At which order in the interaction does each density-matrix bound fail? CH₃PH⁻, (6e, 6o)

The model geometry is Cs, with these bond lengths in Å: C–P 1.90; C–H1, C–H2 1.11; C–H3 1.10; P–H4 1.45. Angles: H3–C–P 108°, H1–C–P 115°, H4–P–C 94°. Dihedrals: H1–C–P–H4 62°, H3–C–P–H4 180°. H is the Coulomb Hamiltonian of 6 electrons in the 6 active orbitals of a ¹A′ CASSCF/cc-pVDZ solution, with 10 inner orbitals (7 a′, 3 a″) kept full. The orbitals listed are the canonical Hartree–Fock orbitals of this H. This finite model is defined by its integrals in double precision, and its lower bounds say nothing about the continuum.

Orbitals (Cs labels; main atomic weights):
1 (a′): σ(C–H3); H3 1s 37%, C 2p 36%
2 (a′): σ(C–P, P–H4); P 3p 46%, C 2p 26%
3 (a′): σ(C–P, P–H4); P 3p 31%, H4 1s 31%, C 2p 26%
4 (a′): σ*(C–P, P–H4); P 3p 53%, H4 1s 23%
5 (a′): σ*(C–P, P–H4); P 3p 34%, H4 1s 18%, C 2p 13%
6 (a′): σ*(C–H3); H3 1s 45%, C 2p 34%

The determinant Φ with occupations |222000⟩ lies at −380.8808 hartree. E is H's lowest singlet eigenvalue, in millihartree (mEh) from there, and −E will be called the correlation energy. Now let F be Φ's Fock operator and H(λ) = F + λ(H − F), with integrals again in double precision. E(λ) is its lowest singlet eigenvalue minus ⟨Φ|H(λ)|Φ⟩. How do the lower bounds on E(λ)/λ² depend on λ?

Energy bounds are rounded outwards (lower ones down, upper ones up). The gaps and percentages that follow come from the printed numbers, and are rounded up where marked ≤.

⟨H⟩ is linear in the one- and two-electron density matrices (the moments), so its minimum under conditions that every state obeys is a lower bound, here certified in interval arithmetic. The minimizing moments are called the optimum. With annihilators a, occupations n = a†a and their total N, ⟨B†B⟩ ≥ 0 for any linear combination B of monomials aa (D), a†a† (Q) or a†a (G). For aaa (T1) or a†aa (T2), the three-electron terms cancel in ⟨B†B + BB†⟩ ≥ 0. The moments are spin-invariant, and obey the sum rules ⟨X(N − 6)⟩ = ⟨XS_z⟩ = 0 for X = 1 or a†a.

The orbital energies are −445, −283, −223, 731, 781, 873 mEh. As λ → 0, E/λ² tends to the MP2 energy. In it, moving electrons i,j → a,b gives −c(x² + y² − xy)/Δ, with the repulsion integrals x = (i,a|j,b) and y = (i,b|j,a), the rise Δ in orbital energies, and c = 1, 2 or 4 orderings of the indices. The largest terms are:
2,3 → 4,5: (2,4|3,5) = 51 and (2,5|3,4) = 54, so −4×(51² + 54² − 51×54)/2018 = −5.5
1,1 → 6,6: (1,6|1,6) = 115, so −115²/2636 = −5.0
3,3 → 4,4: (3,4|3,4) = 76, so −76²/1908 = −3.0
2,2 → 5,5: (2,5|2,5) = 73, so −73²/2128 = −2.5
1,1 → 5,6: (1,5|1,6) = 52, so −2×52²/2544 = −2.1
1,3 → 6,6: (1,6|3,6) = −49, so −2×49²/2414 = −2.0
3,3 → 5,5: (3,5|3,5) = 59, so −59²/2008 = −1.7
From unrounded integrals, all terms add up to −34.77 (uncertified).

Bounds on E/λ², from above by the numerically exact full-CI state Ψ, with each gap as a share of that correlation energy. Pauli caps each spin orbital at one electron, and – was not solved.
λ | weight of Φ | upper | D+Pauli | DQ | DG | DQG | DQG+T1 | DQG+T1+T2
1/32 | 0.99998 | −35.1014 | −29101 (82806%) | −110.9 (216%) | −36.976 (5.3%) | −36.282 (3.4%) | −35.1635 (0.18%) | –
1/16 | 0.99994 | −35.4374 | −14747 (41514%) | −110.6 (212%) | −37.337 (5.4%) | −36.635 (3.4%) | −35.4990 (0.17%) | –
1/8 | 0.9997 | −36.1299 | −7574 (20863%) | −109.9 (204%) | −38.084 (5.4%) | −37.366 (3.4%) | −36.1916 (0.17%) | −36.1301 (≤ 0.00056%)
1/4 | 0.9989 | −37.6036 | −3997 (10529%) | −108.7 (189%) | −39.68 (5.5%) | −38.931 (3.5%) | −37.6697 (0.18%) | −37.6042 (0.0016%)
1/2 | 0.9945 | −40.9652 | −2223 (5327%) | −107.7 (163%) | −43.34 (5.8%) | −42.529 (3.8%) | −41.0641 (0.24%) | −40.9693 (0.010%)
1 | 0.967 | −50.0540 | −1351 (2599%) | −117.0 (134%) | −53.35 (6.6%) | −52.40 (4.7%) | −50.353 (0.60%) | −50.0954 (0.083%)
2 | 0.598 | −92.984 | −983 (957%) | −690 (642%) | −99.70 (7.2%) | −98.60 (6.0%) | −94.549 (1.7%) | −93.657 (0.72%)
−1/2 | 0.9970 | −30.2550 | −2402 (7839%) | −118.5 (292%) | −31.843 (5.2%) | −31.251 (3.3%) | −30.3595 (0.35%) | −30.2557 (0.0023%)
−1 | 0.991 | −26.8026 | −1429 (5232%) | −127.8 (377%) | −28.256 (5.4%) | −27.732 (3.5%) | −26.9789 (0.66%) | −26.8056 (0.011%)
seconds at λ = 1 | – | – | 0.1 | 0.2 | 0.2 | 0.2 | 0.5 | 2.6

If a gap in E goes as λᵖ, then doubling λ multiplies the gap in E/λ² by 2ᵖ⁻².
conditions | λ | p
D+Pauli | 1/32 to 1/16 | 2 + log₂(14711.5626/29065.8986) = 1.0
DQ | 1/32 to 1/16 | 2 + log₂(75.1626/75.7986) = 2.0
DG | 1/32 to 1/16 | 2 + log₂(1.8996/1.8746) = 2.0
DQG | 1/32 to 1/16 | 2 + log₂(1.1976/1.1806) = 2.0
DQG+T1 | 1/32 to 1/16 | 2 + log₂(0.0616/0.0621) = 2.0
DQG+T1+T2 | 1/2 to 1 | 2 + log₂(0.0414/0.0041) = 5.3
To judge by these couplings: D+Pauli fails already at first order; DQ, DG, DQG and DQG+T1 get the second-order (MP2) term wrong; DQG+T1+T2 has an error that falls much faster than λ².

An eigenvalue is the least value of a condition's mean square over B with coefficients of norm 1. These are uncertified, like the moments below (– if above −10⁻⁵).
λ | 1/8 | 1/4 | 1/2 | 1 | 2 | −1/2 | −1
G at the DQ optimum | −0.0033 | −0.013 | −0.045 | −0.18 | −2.0 | −0.058 | −0.23
T1 at the DQG optimum | −0.00003 | −0.00011 | −0.00048 | −0.0028 | −0.047 | −0.00030 | −0.00093
T2 at the DQG optimum | −0.00004 | −0.00018 | −0.00082 | −0.0049 | −0.065 | −0.00052 | −0.0017

At λ = 1/4, the DQ optimum violates G, for example on orbitals 1 [σ(C–H3)] and 2, 3 [σ(C–P, P–H4)]. Take B₁ = a†₂↑a₁↑ and B₂ = a†₃↑a₁↑.
rounded mean of | Ψ | DQ
B₁†B₁ = n₁↑(1−n₂↑) = n₁↑ − n₁↑n₂↑ | 0.0003 | 0.0000
B₂†B₂ = n₁↑(1−n₃↑) = n₁↑ − n₁↑n₃↑ | 0.0004 | 0.0000
B₁†B₂ = −n₁↑a†₃↑a₂↑ | 0.0000 | 0.0009
In the last column B₁ has a mean square of about zero, which by Cauchy–Schwarz leaves no room for such a cross term. For B = B₁ − B₂, ⟨B†B⟩ = 0.0000 + 0.0000 − 2×0.0009 = −0.0018, against 0.0007 in Ψ.

At λ = 1/4, the DQG optimum violates T1, for example on orbitals 1 [σ(C–H3)], 2, 3 [σ(C–P, P–H4)], 4, 5 [σ*(C–P, P–H4)] and 6 [σ*(C–H3)]. Take B₁ = a₅↑a₁↓a₁↑, B₂ = a₆↑a₁↓a₁↑, B₃ = a₅↓a₂↑a₁↑ and B₄ = a₄↓a₃↑a₁↑ (braces are anticommutators).
rounded mean of | Ψ | DQG
{B₁†, B₁} = n₁↑n₁↓n₅↑ + (1−n₁↑)(1−n₁↓)(1−n₅↑) = 1 − n₁↑ − n₁↓ − n₅↑ + n₁↑n₁↓ + n₁↑n₅↑ + n₁↓n₅↑ | 0.000444 | 0.000356
{B₂†, B₂} = n₁↑n₁↓n₆↑ + (1−n₁↑)(1−n₁↓)(1−n₆↑) | 0.000124 | 0.000125
{B₃†, B₃} = n₁↑n₂↑n₅↓ + (1−n₁↑)(1−n₂↑)(1−n₅↓) | 0.000177 | 0.000108
{B₄†, B₄} = n₁↑n₃↑n₄↓ + (1−n₁↑)(1−n₃↑)(1−n₄↓) | 0.000153 | 0.000076
{B₁†, B₂} = [n₁↑n₁↓ − (1−n₁↑)(1−n₁↓)]a†₅↑a₆↑ = −(1 − n₁↑ − n₁↓)a†₅↑a₆↑ | −0.000196 | −0.000214
{B₁†, B₃} = [n₁↑ + (1−n₁↑)]a†₁↓a†₅↑a₅↓a₂↑ = a†₁↓a†₅↑a₅↓a₂↑ | 0.000027 | 0.000011
{B₁†, B₄} = [n₁↑ + (1−n₁↑)]a†₁↓a†₅↑a₄↓a₃↑ = a†₁↓a†₅↑a₄↓a₃↑ | −0.000002 | −0.000012
{B₂†, B₃} = [n₁↑ + (1−n₁↑)]a†₁↓a†₆↑a₅↓a₂↑ = a†₁↓a†₆↑a₅↓a₂↑ | −0.000030 | −0.000048
{B₂†, B₄} = [n₁↑ + (1−n₁↑)]a†₁↓a†₆↑a₄↓a₃↑ = a†₁↓a†₆↑a₄↓a₃↑ | −0.000021 | −0.000028
{B₃†, B₄} = [n₁↑ + (1−n₁↑)]a†₂↑a†₅↓a₄↓a₃↑ = a†₂↑a†₅↓a₄↓a₃↑ | −0.000129 | −0.000083
For B = B₁ + 2B₂ + B₃ + 2B₄, the last column gives ⟨B†B + BB†⟩ = 0.000356 + 4×0.000125 + 0.000108 + 4×0.000076 − 4×0.000214 + 2×0.000011 − 4×0.000012 − 4×0.000048 − 8×0.000028 − 4×0.000083 = −0.000362, against 0.000187 in Ψ.

At λ = 1/4, the DQG optimum violates T2, for example on orbitals 1 [σ(C–H3)], 5 [σ*(C–P, P–H4)] and 6 [σ*(C–H3)]. Take B₁ = a†₆↓a₅↑a₁↑ and B₂ = a†₆↓a₆↑a₁↑.
rounded mean of | Ψ | DQG
{B₁†, B₁} = n₁↑n₅↑(1−n₆↓) + (1−n₁↑)(1−n₅↑)n₆↓ = n₆↓ + n₁↑n₅↑ − n₁↑n₆↓ − n₅↑n₆↓ | 0.000460 | 0.000372
{B₂†, B₂} = n₁↑n₆↑(1−n₆↓) + (1−n₁↑)(1−n₆↑)n₆↓ | 0.000081 | 0.000067
{B₁†, B₂} = [n₁↑(1−n₆↓) − (1−n₁↑)n₆↓]a†₅↑a₆↑ = (n₁↑ − n₆↓)a†₅↑a₆↑ | −0.000180 | −0.000178
In the last column the cross term's size exceeds the Cauchy–Schwarz limit √(0.000372×0.000067) = 0.000158. For B = B₁ + 2B₂, ⟨B†B + BB†⟩ = 0.000372 + 4×0.000067 − 4×0.000178 = −0.000072, against 0.000064 in Ψ.

At λ = 2, the DQ optimum violates G, for example on orbitals 1 [σ(C–H3)] and 2 [σ(C–P, P–H4)]. For B = a†₁↑a₂↓, B†B = (1−n₁↑)n₂↓ = n₂↓ − n₁↑n₂↓ has the mean 0.101 in Ψ, but −0.462 in that optimum.

At λ = −1, the DG optimum violates Q, for example on orbitals 2, 3 [σ(C–P, P–H4)] and 4, 5 [σ*(C–P, P–H4)]. Take B₁ = a†₅↑a†₅↓, B₂ = a†₄↑a†₄↓, B₃ = a†₃↑a†₃↓ and B₄ = a†₂↑a†₂↓.
rounded mean of | Ψ | DG
B₁†B₁ = (1−n₅↑)(1−n₅↓) = 1 − n₅↑ − n₅↓ + n₅↑n₅↓ | 0.9952 | 0.9962
B₂†B₂ = (1−n₄↑)(1−n₄↓) = 1 − n₄↑ − n₄↓ + n₄↑n₄↓ | 0.9957 | 0.9960
B₃†B₃ = (1−n₃↑)(1−n₃↓) = 1 − n₃↑ − n₃↓ + n₃↑n₃↓ | 0.0017 | 0.0019
B₄†B₄ = (1−n₂↑)(1−n₂↓) = 1 − n₂↑ − n₂↓ + n₂↑n₂↓ | 0.0012 | 0.0019
B₁†B₂ = a₅↓a₅↑a†₄↑a†₄↓ = a†₄↑a†₄↓a₅↓a₅↑ | 0.0014 | 0.0017
B₁†B₃ = a₅↓a₅↑a†₃↑a†₃↓ = a†₃↑a†₃↓a₅↓a₅↑ | 0.0226 | 0.0257
B₁†B₄ = a₅↓a₅↑a†₂↑a†₂↓ = a†₂↑a†₂↓a₅↓a₅↑ | 0.0260 | 0.0358
B₂†B₃ = a₄↓a₄↑a†₃↑a†₃↓ = a†₃↑a†₃↓a₄↓a₄↑ | 0.0302 | 0.0354
B₂†B₄ = a₄↓a₄↑a†₂↑a†₂↓ = a†₂↑a†₂↓a₄↓a₄↑ | 0.0198 | 0.0204
B₃†B₄ = a₃↓a₃↑a†₂↑a†₂↓ = a†₂↑a†₂↓a₃↓a₃↑ | 0.0014 | 0.0006
For B = B₁ + B₂ − 14B₃ − 13B₄, the last column gives ⟨B†B⟩ = 0.9962 + 0.9960 + 196×0.0019 + 169×0.0019 + 2×0.0017 − 28×0.0257 − 26×0.0358 − 28×0.0354 − 26×0.0204 + 364×0.0006 = −0.2645, against 0.3701 in Ψ.

The DQ gap is 20 times the DG gap with repulsion (λ = 1), and 69 times it with attraction (λ = −1).